Exactly solvable pieces for the spin-1 Heisenberg model on the rhombohedral lattice, J = (1, 1/2)

Spins 1 sit on the infinite rhombohedral lattice (triangular layers in ABC stacking). Its 3D cell has one site (A), and A(1,−1,0) is A shifted by (1,−1,0) cells. Each cell's six bonds form two symmetry classes:
class 1, J₁ = 1: A–A(1,−1,0), A–A(1,0,1), A–A(0,1,1) (in a layer, making sheets)
class 2, J₂ = 1/2: A–A(1,0,0), A–A(0,1,0), A–A(0,0,1) (between layers, making a connected net)
H = Σ J Sᵢ·Sⱼ counts each bond once, with ħ = 1. Bound the ground-state energy per site, e.

Decimal bounds are rounded outwards (lower ones down, upper ones up). Gaps and percentages come from the printed numbers.

Let cₖ be the mean of ⟨S·S⟩ over class k. The classes have 3 and 3 bonds per site, so e = 3c₁ + (3/2)c₂. An operator inequality on a small piece, averaged over its symmetry copies, constrains c₁ and c₂ in any state. Minimizing e under such constraints gives a lower bound. A piece's sites are numbered as listed, and a sum of spins shares its letter with its quantum number.

Single bonds allow −2 ≤ c₁, c₂ ≤ 1, so e ≥ −9, with the optimum c = (−2, −2).

Stars.
(a) On the six-arm star {A, A(1,−1,0), A(−1,1,0), A(1,0,1), A(−1,0,−1), A(0,1,1), A(0,−1,−1)}, K = S₂+…+S₇ and T = S₁+K give S₁·K = (1/2)T(T+1) − (1/2)K(K+1) − 1, with minimum −7 at (K, T) = (6, 5) (next −6 at (5, 4), then −5 at (4, 3)). Its six bonds of class 1 give 6c₁ ≥ −7, which the last optimum's −12 violates.
(b) On the twelve-arm star {A, A(1,0,0), A(−1,0,0), A(0,1,0), A(0,−1,0), A(0,0,1), A(0,0,−1), A(1,−1,0), A(−1,1,0), A(1,0,1), A(−1,0,−1), A(0,1,1), A(0,−1,−1)}, K = S₂+…+S₁₃ and T = S₁+K give S₁·K = (1/2)T(T+1) − (1/2)K(K+1) − 1, with minimum −13 at (K, T) = (12, 11) (next −12 at (11, 10), then −11 at (10, 9)). Its six class-1 and six class-2 bonds give 6c₁ + 6c₂ ≥ −13, which the last optimum's −24 violates.
By (a) and (b), e = (1/4)(6c₁) + (1/4)(6c₁ + 6c₂) ≥ −7/4 − 13/4 = −5, now at c = (−7/6, −1).

Simplices.
(c) On the triangle {A, A(1,−1,0), A(0,−1,−1)}, T = S₁+S₂+S₃ gives S₁·S₂ + S₁·S₃ + S₂·S₃ = (1/2)T(T+1) − 3, with minimum −3 at T = 0 (next −2 at 1, then 0 at 2). Its three bonds of class 1 give 3c₁ ≥ −3, which the last optimum's −7/2 violates.
(d) On the tetrahedron {A, A(1,0,0), A(0,1,0), A(0,0,−1)}, T = S₁+S₂+S₃+S₄ gives S₁·S₂ + S₁·S₃ + S₁·S₄ + S₂·S₃ + S₂·S₄ + S₃·S₄ = (1/2)T(T+1) − 4, with minimum −4 at T = 0 (next −3 at 1, then −1 at 2). Its bonds 2–3, 2–4, 3–4 (class 1) and 1–2, 1–3, 1–4 (class 2) give 3c₁ + 3c₂ ≥ −4, which the last optimum's −13/2 violates.
By (c) and (d), e = (1/2)(3c₁) + (1/2)(3c₁ + 3c₂) ≥ −3/2 − 2 = −7/2, now at c = (−1, −1/3).

Complete multipartite pieces gain nothing, as c = (−1, −1/3) still satisfies all 5 inequalities kept for these pieces, which aren't listed here.

Pieces with weighted inner bonds.
(e) On the 6-site piece {A, A(1,0,0), A(0,1,0), A(0,0,−1), A(1,−1,0), A(1,0,1)}, K = S₁+S₂, L = S₃+S₄, M = S₅+S₆, N = L+M and T = K+N give 3K·N + 3S₅·S₆ + 3S₃·S₄ + 4S₁·S₂ = (3/2)T(T+1) − (3/2)N(N+1) + (3/2)M(M+1) + (3/2)L(L+1) + (1/2)K(K+1) − 20, with minimum −20 at (K, L, M, N, T) = (0, 0, 0, 0, 0), (2, 1, 1, 2, 0), (2, 1, 2, 3, 1) and (2, 2, 2, 4, 2) (next −19 at (1, 0, 1, 1, 0) and (1, 1, 1, 2, 1)), up to swapping like groups of sites. Its six class-1 and five class-2 bonds, counted with their weights, give 18c₁ + 16c₂ ≥ −20, which the last optimum's −70/3 violates.
(f) On the three-triangle windmill {A, A(1,−1,0), A(1,0,1), A(−1,1,0), A(0,1,1), A(−1,0,−1), A(0,−1,−1)}, K = S₂+S₃, L = S₄+S₅, M = S₆+S₇, N = K+L+M and T = S₁+N give 2S₁·N + S₆·S₇ + S₄·S₅ + S₂·S₃ = T(T+1) − N(N+1) + (1/2)M(M+1) + (1/2)L(L+1) + (1/2)K(K+1) − 8, with minimum −11 at (K, L, M, N, T) = (1, 1, 1, 3, 2), (1, 1, 2, 4, 3), (1, 2, 2, 5, 4) and (2, 2, 2, 6, 5) (next −10), up to swapping like groups of sites. Its nine bonds of class 1, counted with their weights, give 15c₁ ≥ −11, which the last optimum's −15 violates.
By (e) and (f), e = (3/32)(18c₁ + 16c₂) + (7/80)(15c₁) ≥ −15/8 − 77/80 = −227/80, now at c = (−11/15, −17/40).

Trial states give upper bounds.
Point the spins in a plane, and turn them by 45°, 165° and 105° per cell along the three axes. Then c₁ = (1/3)cos 90° + (1/3)cos 120° + (1/3)cos 150° and c₂ = (1/3)cos 45° + (1/3)cos 105° + (1/3)cos 165°, so e ≤ −1.6248.
Put A up, reversing with each step along the second or third axis. Then 2 of 3 and 2 of 3 bonds are antiparallel, so c = (−1/3, −1/3) and e ≤ −3/2 = −1.5.
On each antiparallel bond of class 1, with i up and j down, now apply exp(−2iθ SˣᵢSʸⱼ), and write s = sin θ, u = cos θ. These gates commute, and a partner of spin S shortens a site's mean spin by u^(2S). Summing 2S over a site's partners gives m = 8. With g = uᵐ⁻¹, a gated bond's ⟨S·S⟩ is multiplied by gᵢgⱼ + s(gᵢ + gⱼ), and any other's by u^(2S) for each partner that its ends don't share:
  c₁ = (1/3)u⁸ − (2/3)u¹⁴ − (4/3)su⁷
  c₂ = −(1/3)u¹⁶
At s = 0.13, c ≈ (−0.44362, −0.29084) and e ≤ −1.7671.
Or isolate the braced square {A, A(1,0,1), A(1,−1,0), A(0,1,1)}, repeated by (1,1,1), (1,−1,1) and (1,−1,−1). Rotation-averaged ground states make all other bonds vanish. On {A, A(1,0,1), A(1,−1,0), A(0,1,1)}, K = S₃+S₄ and T = S₁+S₂+K give S₁·S₂ + S₁·K + S₂·K = (1/2)T(T+1) − (1/2)K(K+1) − 2, with minimum −5 at (K, T) = (2, 0). So e ≤ (−5)/4 = −5/4 = −1.25.

Each row keeps the pieces above it, except in the last column. Gaps run from the exact fractions above to the −1.7671 of the gated state, relative to its magnitude.
pieces added | inequalities kept for these pieces (the strongest for each left side) | e ≥ | gap | e ≥ from these and single bonds
single bonds | 4 | −9.0000 | 409% | −9.0000
stars | 7 | −5.0000 | 183% | −5.0000
simplices | 3 | −3.5000 | 98% | −3.5000
complete multipartite pieces | 5 | −3.5000 | 98% | −6.0000
pieces with weighted inner bonds | 96 | −2.8375 | 61% | −2.8375
The last column also rests on:
  4c₁ + 2c₂ ≥ −8, from equal weights on the complete bipartite graph of 2 + 3 sites {A, A(1,−1,0), A(1,0,0), A(1,0,1), A(0,−1,−1)}
  for complete multipartite pieces, e = (3/4)(4c₁ + 2c₂) ≥ −6
Of the inequalities kept in all rows together, 104 aren't printed above, as no bound in the table needs them.

So −2.8375 ≤ e ≤ −1.7671. The gated state leaves slack 7.3614 in (e) and 4.3457 in (f). Multiplied by 3/32 and 7/80, that is 64% and 36% of the gap of 1.0704. With e ≤ −1.7671, single bonds and the lettered inequalities force −0.734 ≤ c₁ ≤ 0.083; −1.343 ≤ c₂ ≤ 0.289.

Varying J₂ alone also uses:
  6c₁ + 12c₂ ≥ −10, from weights 2 (1–2, 1–3, 1–4, 1–5, 1–6, 1–7) and 1 (2–3, 2–4, 3–4, 5–6, 5–7, 6–7) on the 7-site piece {A, A(1,0,0), A(0,1,0), A(0,0,−1), A(−1,0,0), A(0,−1,0), A(0,0,1)}
The bound is then a broken line:
J₂ | optimal c | e ≥
0 to 8/9 | (−11/15, −17/40) | −11/5 − (51/40)J₂
8/9 to 2 | (−2/3, −1/2) | −2 − (3/2)J₂